¹²⁴Sn in the d5/2–g7/2–s1/2–d3/2–h11/2 shell model with a surface delta force

¹²⁴Sn is modelled as 24 neutrons outside an inert ¹⁰⁰Sn core, in the finite basis of the orbits 1d5/2, 0g7/2, 2s1/2, 1d3/2 and 0h11/2 at ε = 0, 0.2, 2.4, 2.6 and 3 MeV. They interact only through the surface delta force −4πA δ(Ω₁₂), with all radial integrals set to 1 and A = 0.25 MeV. Bound the ground-state energy E, the lowest of 646,430 levels.

Bounds are rounded outwards (lower ones down, upper ones up). Gaps come from the printed numbers, and each set of other percentages is rounded to sum to 100%, counting any unlisted rest.

Some diagonal elements of the interaction V, in MeV:
s1/2–s1/2, J = 0: −0.25
s1/2–d3/2, J = 1, 2: 0, −0.20
s1/2–h11/2, J = 5, 6: −0.27, 0
d3/2–d3/2, J = 0, 2: −0.50, −0.10
d3/2–h11/2, J = 4…7: 0, −0.10, 0, −0.32
h11/2–h11/2, J = 0, 2, 4, 6, 8, 10: −1.50, −0.37, −0.20, −0.12, −0.08, −0.05
Between J = 0 pairs in d5/2, g7/2, s1/2, d3/2, h11/2, V ≈ [−0.75, −0.87, −0.43, −0.61, −1.06; −0.87, −1.00, −0.50, −0.71, −1.22; −0.43, −0.50, −0.25, −0.35, −0.61; −0.61, −0.71, −0.35, −0.50, −0.87; −1.06, −1.22, −0.61, −0.87, −1.50].

Average over all determinants of (d5/2)⁶ (g7/2)⁸ (s1/2)² (d3/2)⁴ (h11/2)⁴. Pair counts times means of the unrounded V are 15·(−0.1500) for d5/2–d5/2, 48·(−0.1250) for d5/2–g7/2, 12·(−0.1250) for d5/2–s1/2, 24·(−0.1250) for d5/2–d3/2, 24·(−0.1250) for d5/2–h11/2, 28·(−0.1429) for g7/2–g7/2, 16·(−0.1250) for g7/2–s1/2, 32·(−0.1250) for g7/2–d3/2, 32·(−0.1250) for g7/2–h11/2, 1·(−0.2500) for s1/2–s1/2, 8·(−0.1250) for s1/2–d3/2, 8·(−0.1250) for s1/2–h11/2, 6·(−0.1667) for d3/2–d3/2, 16·(−0.1250) for d3/2–h11/2 and 6·(−0.1364) for h11/2–h11/2. With Σε = 28.8, this centroid gives E ≤ −7.01.

H is the sum over 276 pairs of V + (ε₁ + ε₂)/23, whose lowest eigenvalues are at least −3.861 (J = 0⁺), −1.905 (J = 2⁺), −1.076 (J = 4⁺), −0.569 (J = 3⁻), −0.537 (J = 5⁻), −0.480 (J = 6⁺), −0.426 (J = 7⁻) and −0.281 (J = 9⁻). So E ≥ 276·(−3.861) ≥ −1065.64. By Yang's bound one pair state holds at most 24·10/(2·32) = 15/4 pairs, so filling the multiplets gives E ≥ (15/4)·(−3.861) + (75/4)·(−1.905) + (135/4)·(−1.076) + (105/4)·(−0.569) + (165/4)·(−0.537) + (195/4)·(−0.480) + (225/4)·(−0.426) + (189/4)·(−0.281) ≥ −184.24.

Minimizing ⟨H⟩ over two-body density matrices that obey necessary conditions gives a lower bound. Coupled to good angular momentum, the matrix has 160 entries. D, Q and G require ⟨O†O⟩ ≥ 0 for O = aa, a†a† and a†a, and T1 and T2 require ⟨O†O + OO†⟩ ≥ 0 for a†a†a† and a†a†a, in blocks labelled by the rank and parity of O. Where a row's optimum clearly violates a block not yet imposed, one is named.
conditions | blocks, largest size | E ≥ | gap | violated eigenvalue | time
D | 17, 9 | −1065.380 | 17073% | G(1⁺): −18 | 50 ms
DQ | 34, 9 | −105.437 | 1497% | G(1⁺): −1.8 | 0.1 s
DG | 37, 14 | −14.072 | 15% | Q(0⁺): −0.54 | 0.2 s
DQG | 54, 14 | −13.384 | 3.4% | T2(9/2⁻): −0.070 | 0.2 s
+T1 | 81, 37 | −13.384 | 3.4% | T2(9/2⁻): −0.070 | 1 s
+T2 | 112, 118 | −13.223 | 0.81% | – | 16 s
From above, Hartree–Fock (0.7 s) gives −7.656 and seniority 0 (49 states, 40 ms) gives −13.173. So −13.223 ≤ E ≤ −13.173 MeV, with the lower bound from the +T2 row, whose own certificate isn't printed. Gaps to that upper bound are shares of 6.163 MeV, the trial state's gain below the centroid, and include that state's own error.

In the trial state, the DQG certificate's squares make up its gap of 0.211 MeV (Q 83%, G 17%). Of its 20 G blocks, these matter most. Listed, from unrounded values, are the lowest eigenvalue at the DQ optimum, the MeV lost if the block is dropped, its squares' value in the trial state, and the main transitions in its leading square.
block | eigenvalue | loss | value | transitions
(1⁺) | −1.78 | 1.5 | 0.001 | 23% d5/2→d5/2, 23% h11/2→h11/2, 21% g7/2→d5/2
(3⁺) | −1.78 | 0.70 | 0.002 | 19% s1/2→g7/2, 13% g7/2→g7/2, 12% g7/2→d5/2
(6⁻) | −1.73 | 0.11 | 0.01 | 44% h11/2→d5/2, 24% h11/2→s1/2, 11% s1/2→h11/2
(2⁻) | −1.46 | 0.088 | 0.01 | 90% h11/2→g7/2, 10% g7/2→h11/2
(4⁻) | −1.73 | 0.088 | 0.004 | 35% h11/2→d3/2, 22% h11/2→d5/2, 22% d3/2→h11/2
(3⁻) | −1.46 | 0.072 | 0.01 | 64% h11/2→d5/2, 27% h11/2→g7/2, 6% d5/2→h11/2
(7⁺) | −1.78 | 0.070 | 0 | 87% h11/2→h11/2, 13% g7/2→g7/2
(5⁺) | −1.78 | 0.065 | <0.001 | 32% d3/2→g7/2, 21% h11/2→h11/2, 20% g7/2→g7/2

The orbits' occupations (uncertified), and the number of pairs in the fullest J = 0 state, with I the total spin:
optimum | d5/2 | g7/2 | s1/2 | d3/2 | h11/2 | pairs | ⟨I²⟩
DQ | 4.83 | 6.40 | 1.46 | 2.88 | 8.43 | 28.48 | −1005.7
DQG | 5.73 | 7.60 | 1.53 | 2.84 | 6.31 | 3.06 | 0.02
+T1 | 5.73 | 7.60 | 1.53 | 2.84 | 6.31 | 3.06 | 0.02
+T2 | 5.73 | 7.60 | 1.49 | 2.76 | 6.41 | 3.08 | 0.3
Hartree–Fock | 5.99 | 7.99 | 1.82 | 3.45 | 4.75 | 1.00 | 43.0
seniority 0 | 5.72 | 7.59 | 1.47 | 2.72 | 6.49 | 3.12 | 0

With ⟨H⟩ ≤ −13.17 added, the last rung proves that the lowest state has, on average, 5.59 to 5.85 nucleons in d5/2, 7.43 to 7.75 in g7/2, 1.25 to 1.70 in s1/2, 2.42 to 3.09 in d3/2 and 5.99 to 6.84 in h11/2. So d3/2 holds at least 0.91 fewer than the 4 of simple filling.